Four particles on a line with contact forces, of masses 1, 1, 3 and 1

In the 1D continuum (ħ = 1), four particles with masses 1, 1, 3 and 1 have
H = p₁²/2 + p₂²/2 + p₃²/6 + p₄²/2 − 3δ(x₁₂) − δ(x₁₃) − 6δ(x₁₄) − δ(x₂₃) − 6δ(x₂₄) − 4δ(x₃₄).
E is the bottom of the spectrum at zero total momentum, with no exchange symmetry imposed. Here xᵢⱼ = xᵢ − xⱼ.

Final and intermediate bounds are rounded outwards (lower ones down, upper ones up). Percentage gaps come from the printed bounds.

1. Pairs. If the momentum k is conjugate to a separation x, the lowest level of ak² − gδ(x) is −g²/(4a). A sum of such terms is at least the sum of their minima, and repulsions can be dropped. If each particle splits its kinetic energy equally among its pairs, they get a = 1/3, 2/9, 1/3, 2/9, 1/3, 2/9, and E ≥ −(9/(1/3) + 2/(2/9) + 2·36/(1/3) + 16/(2/9))/4 = −81.

2. Local energy. The kinks of ψ = exp(−(3/4)(2|x₁₂| + |x₁₃| + 4|x₁₄| + |x₂₃| + 4|x₂₄| + 4|x₃₄|)) cancel every δ. With the particles in a given order, ψ decays along each gap at a rate that sums the coefficients across it. Let Q = Σ (change of rate at a particle)²/(its mass). With rates in units of 3/4, Hψ/ψ = −(9/32)Q. Up to symmetry the orders are
1234: rates 7, 10, 12; Q = 7² + 3² + 2²/3 + 12² = 610/3
1243: rates 7, 10, 6; Q = 7² + 3² + 4² + 6²/3 = 86
1324: rates 7, 11, 12; Q = 7² + 4²/3 + 1² + 12² = 598/3
1342: rates 7, 11, 7; Q = 7² + 4²/3 + 4² + 7² = 358/3
1423: rates 7, 11, 6; Q = 7² + 4² + 5² + 6²/3 = 102
3124: rates 6, 11, 12; Q = 6²/3 + 5² + 1² + 12² = 182
By Barta's inequality the worst order, 1234, gives E ≥ −(9/32)·(610/3) = −915/16 ≥ −57.19.

3. The same ψ as a trial state. An order's weight is its relative multiplicity (1 unless marked) over the product of its rates:
Σ weights = 1/840 + 1/420 + 1/924 + 1/539 + 1/462 + 1/792 = 241/24255 ≤ 0.0099361,
Σ weights·Q = (610/3)/840 + 86/420 + (598/3)/924 + (358/3)/539 + 102/462 + 182/792 ≥ 1.3345,
so E ≤ −(9/32)·1.3345/0.0099361 ≤ −37.77.

Result: −57.19 ≤ E ≤ −37.77. Relative to the trial state's total binding, 37.77, the gaps are 114% (equal shares) and 51.4% (local energy). Orders equivalent to 1234 hold 12.0% of ψ², and those equivalent to 1243, with the largest weight, hold 24.0%.

The same argument bounds each pair of fragments. Their largest Q add up to one of these values, each shown for one split:
234 and 1: 5² + 3²/3 + 8² = 92
124 and 3: 6² + 2² + 8² = 104
123 and 4: 3² + 3² = 18
34 and 12: 4²/3 + 4² + 2² + 2² = 88/3
24 and 13: 4² + 4² + 1² + 1²/3 = 100/3
So the break-up threshold is at least −(9/32)·104 = −29.25, and the cluster is bound by at least 8.52.

Second case. Four particles with masses 1, 1, 1 and 3 have
H = p₁²/2 + p₂²/2 + p₃²/2 + p₄²/6 − 4δ(x₁₃) − 4δ(x₂₃) − δ(x₃₄).

1. Pairs. If each particle splits its kinetic energy equally among its attractive pairs, they get a = 2/3, 2/3, 1/3, and E ≥ −(2·16/(2/3) + 1/(1/3))/4 = −12.75.

2. Local energy. The kinks of ψ = exp(−(1/4)(8|x₁₃| + 8|x₂₃| + 3|x₃₄|)) cancel every δ. With rates in units of 1/4, Hψ/ψ = −(1/32)Q. Up to symmetry the orders are
1234: rates 8, 16, 3; Q = 8² + 8² + 13² + 3²/3 = 300
1243: rates 8, 16, 19; Q = 8² + 8² + 3²/3 + 19² = 492
1324: rates 8, 11, 3; Q = 8² + 3² + 8² + 3²/3 = 140
1342: rates 8, 11, 8; Q = 8² + 3² + 3²/3 + 8² = 140
1423: rates 8, 11, 19; Q = 8² + 3²/3 + 8² + 19² = 492
3124: rates 19, 11, 3; Q = 19² + 8² + 8² + 3²/3 = 492
By Barta's inequality a worst order, 1243, gives E ≥ −(1/32)·492 = −123/8 ≥ −15.38.

3. The same ψ as a trial state.
Σ weights = 1/384 + 1/2432 + 1/264 + 1/704 + 1/1672 + 1/627 = 1/96 ≤ 0.010417,
Σ weights·Q = 300/384 + 492/2432 + 140/264 + 140/704 + 492/1672 + 492/627 = 67/24 ≥ 2.7916,
so E ≤ −(1/32)·2.7916/0.010417 ≤ −8.37.

Result: −12.75 ≤ E ≤ −8.37. Relative to the trial state's total binding, 8.37, the gaps are 52.3% (equal shares) and 83.8% (local energy). Orders equivalent to 1243 hold 3.9% of ψ², and those equivalent to 1324, with the largest weight, hold 36.4%.

The same argument bounds each pair of fragments. Their largest Q add up to one of these values, each shown for one split:
234 and 1: 8² + 3²/3 + 11² = 188
124 and 3: 0
123 and 4: 8² + 8² + 16² = 384
34 and 12: 3² + 3²/3 = 12
24 and 13: 8² + 8² = 128
So the break-up threshold is at least −(1/32)·384 = −12, which is too low for −8.37 to prove binding.

Third case. Four particles with masses 1, 1, 3 and 1 have
H = p₁²/2 + p₂²/2 + p₃²/6 + p₄²/2 + δ(x₁₂) − 2δ(x₁₃) − 3δ(x₁₄) − 2δ(x₂₃) − 3δ(x₂₄).

1. Pairs. If each particle splits its kinetic energy equally among its attractive pairs, they get a = 1/3, 1/2, 1/3, 1/2, and E ≥ −(2·4/(1/3) + 2·9/(1/2))/4 = −15.

2. Local energy. The kinks of ψ = exp(−(1/2)(−|x₁₂| + 3|x₁₃| + 3|x₁₄| + 3|x₂₃| + 3|x₂₄|)) cancel every δ. With rates in units of 1/2, Hψ/ψ = −(1/8)Q. Up to symmetry the orders are
1234: rates 5, 12, 6; Q = 5² + 7² + 6²/3 + 6² = 122
1243: rates 5, 12, 6; Q = 5² + 7² + 6² + 6²/3 = 122
1324: rates 5, 5, 6; Q = 5² + 1² + 6² = 62
1342: rates 5, 5, 5; Q = 5² + 5² = 50
1423: rates 5, 5, 6; Q = 5² + 1² + 6²/3 = 38
3124: rates 6, 5, 6; Q = 6²/3 + 1² + 1² + 6² = 50
By Barta's inequality a worst order, 1234, gives E ≥ −(1/8)·122 = −15.25.

3. The same ψ as a trial state.
Σ weights = 1/360 + 1/360 + 1/150 + 1/125 + 1/150 + 1/180 = 73/2250 ≤ 0.032445,
Σ weights·Q = 122/360 + 122/360 + 62/150 + 50/125 + 38/150 + 50/180 = 91/45 ≥ 2.0222,
so E ≤ −(1/8)·2.0222/0.032445 ≤ −7.790.

Result: −15 ≤ E ≤ −7.790. Relative to the trial state's total binding, 7.790, the gaps are 92.6% (equal shares) and 95.8% (local energy). Orders equivalent to 1234 hold 8.6% of ψ², and those equivalent to 1342, with the largest weight, hold 24.7%.

The same argument bounds each pair of fragments. Their largest Q (0 for one without attraction) add up to one of these values, each shown for one split:
234 and 1: 6² + 3²/3 + 3² = 48
124 and 3: 2² + 4² + 6² = 56
123 and 4: 2² + 4² + 6²/3 = 32
34 and 12: 0
24 and 13: 3² + 3² + 3² + 3²/3 = 30
So the break-up threshold is at least −(1/8)·56 = −7, and the cluster is bound by at least 0.79.